Necessary and sufficient conditions for the finite-range well r³ to bind

In the continuum in three dimensions, H = −∇² − g v(r) (ħ = 1, mass ½), with v(r) = r³ for r < 1 and v = 0 beyond. For angular momenta ℓ = 0, 1, 2, 4, 5, 6 and 12, bound the coupling at which the first bound state appears.

Bounds and their coefficients are rounded outwards (lower bounds down, sufficient couplings up). The table of lower bounds and the errors come from the printed numbers.

With t = ln r and λ = ℓ + ½, a sector binds exactly when some w(t), which stands for √r times the radial function, has ∫(w′² + λ²w²) dt < g∫q w² dt, where q = r²v. Hölder's inequality and the sharp Sobolev inequality on the line then require g^p I(p) ≥ C(2λ)^(2p−1), with I(p) = ∫q^p dt and C = p^p Γ(p)²/((p − 1)^(p−1) Γ(2p)) (Glaser–Martin–Grosse–Thirring). p = 1 is Bargmann's condition.

I(1) = ∫₀¹ r⁴ dr = 1/5 = 0.2, so g ≥ 10λ
I(5/4) ≈ 0.160000, so g ≥ 11.170λ^(6/5)
I(3/2) ≈ 0.133333, so g ≥ 9.7848λ^(4/3)
I(2) = ∫₀¹ r⁹ dr = 1/10 = 0.1, so g ≥ 7.3029λ^(3/2)
I(3) = ∫₀¹ r¹⁴ dr = 1/15 ≈ 0.0666667, so g ≥ 4.7622λ^(5/3)
I(4) = ∫₀¹ r¹⁹ dr = 1/20 = 0.05, so g ≥ 3.6286λ^(7/4)
I(6) = ∫₀¹ r²⁹ dr = 1/30 ≈ 0.0333333, so g ≥ 2.6299λ^(11/6)
p → ∞ is Hardy's bound. q peaks at r = 1, and q ≤ 1 gives g ≥ λ².

The resulting lower bounds on g are:
ℓ | p = 1 | 5/4 | 3/2 | 2 | 3 | 4 | 6 | ∞
0 | 5.00 | 4.86 | 3.88 | 2.58 | 1.49 | 1.07 | 0.737 | 0.250
1 | 15.0 | 18.17 | 16.8 | 13.4 | 9.36 | 7.37 | 5.53 | 2.25
2 | 25.0 | 33.5 | 33.2 | 28.8 | 21.9 | 18.0 | 14.1 | 6.25
4 | 45.0 | 67.9 | 72.6 | 69.7 | 58.4 | 50.4 | 41.4 | 20.2
5 | 55.0 | 86.3 | 94.9 | 94.1 | 81.6 | 71.6 | 59.8 | 30.2
6 | 65.0 | 105 | 118 | 121 | 107 | 96.0 | 81.3 | 42.2
12 | 125 | 231 | 283 | 322 | 320 | 301 | 269 | 156

Martin's s-wave condition is g² ∫v dr ∫r²v dr ≥ 1. Here ∫v dr = 1/4 = 0.25 and ∫r²v dr = 1/6 ≈ 0.166667, so g ≥ 4.89.

Any trial w gives a sufficient coupling, the left side's integral over the right's. Calogero's has a kink at r = R, and the Sobolev optimizers are smooth.
ℓ = 0: √min(r/R, R/r) with R = 0.88 gives 1/0.17602, or 5.69. √sech(ln(r/0.83)) gives (3π/8)/0.196441, or 6.00.
ℓ = 1: min(r/R, R/r)^(3/2) with R = 0.89 gives 3/0.14308, or 21.0. √sech(3 ln(r/0.85)) gives (9π/8)/0.179179, or 19.73.
ℓ = 2: min(r/R, R/r)^(5/2) with R = 0.91 gives 5/0.12126, or 41.3. √sech(5 ln(r/0.87)) gives (15π/8)/0.160940, or 36.61.
ℓ = 4: min(r/R, R/r)^(9/2) with R = 0.92 gives 9/0.093807, or 96.0. √sech(9 ln(r/0.9)) gives (27π/8)/0.131846, or 80.5.
ℓ = 5: min(r/R, R/r)^(11/2) with R = 0.93 gives 11/0.084411, or 131. sech(11 ln(r/0.89)/2) gives (44/3)/0.136933, or 107.2.
ℓ = 6: min(r/R, R/r)^(13/2) with R = 0.93 gives 13/0.076949, or 169. sech(13 ln(r/0.9)/2) gives (52/3)/0.127656, or 135.8.
ℓ = 12: min(r/R, R/r)^(25/2) with R = 0.95 gives 25/0.050612, or 494. sech(25 ln(r/0.93)/2) gives (100/3)/0.0904759, or 368.5.

A validated node count gives the true thresholds, and relative errors are measured from the middle of its interval. The table has them for the better upper bound and for the best finite p above. Its last columns share out the latter's loss, unless that is negligible, between the two inequalities, in the true state (uncertified).
ℓ | between | upper bound's error | p | its error | Hölder's share | Sobolev's
0 | 5.485 and 5.486 | 3.7% | 1 | 8.9% | 63% | 37%
1 | 19.161 and 19.162 | 3.0% | 5/4 | 5.2% | 90% | 10%
2 | 36.144 and 36.145 | 1.3% | 5/4 | 7.3% | 83% | 17%
4 | 79.20 and 79.21 | 1.6% | 3/2 | 8.3% | 86% | 14%
5 | 105.02 and 105.03 | 2.1% | 3/2 | 9.6% | 83% | 17%
6 | 133.58 and 133.59 | 1.7% | 2 | 9.4% | 88% | 12%
12 | 359.89 and 359.90 | 2.4% | 2 | 11% | 83% | 17%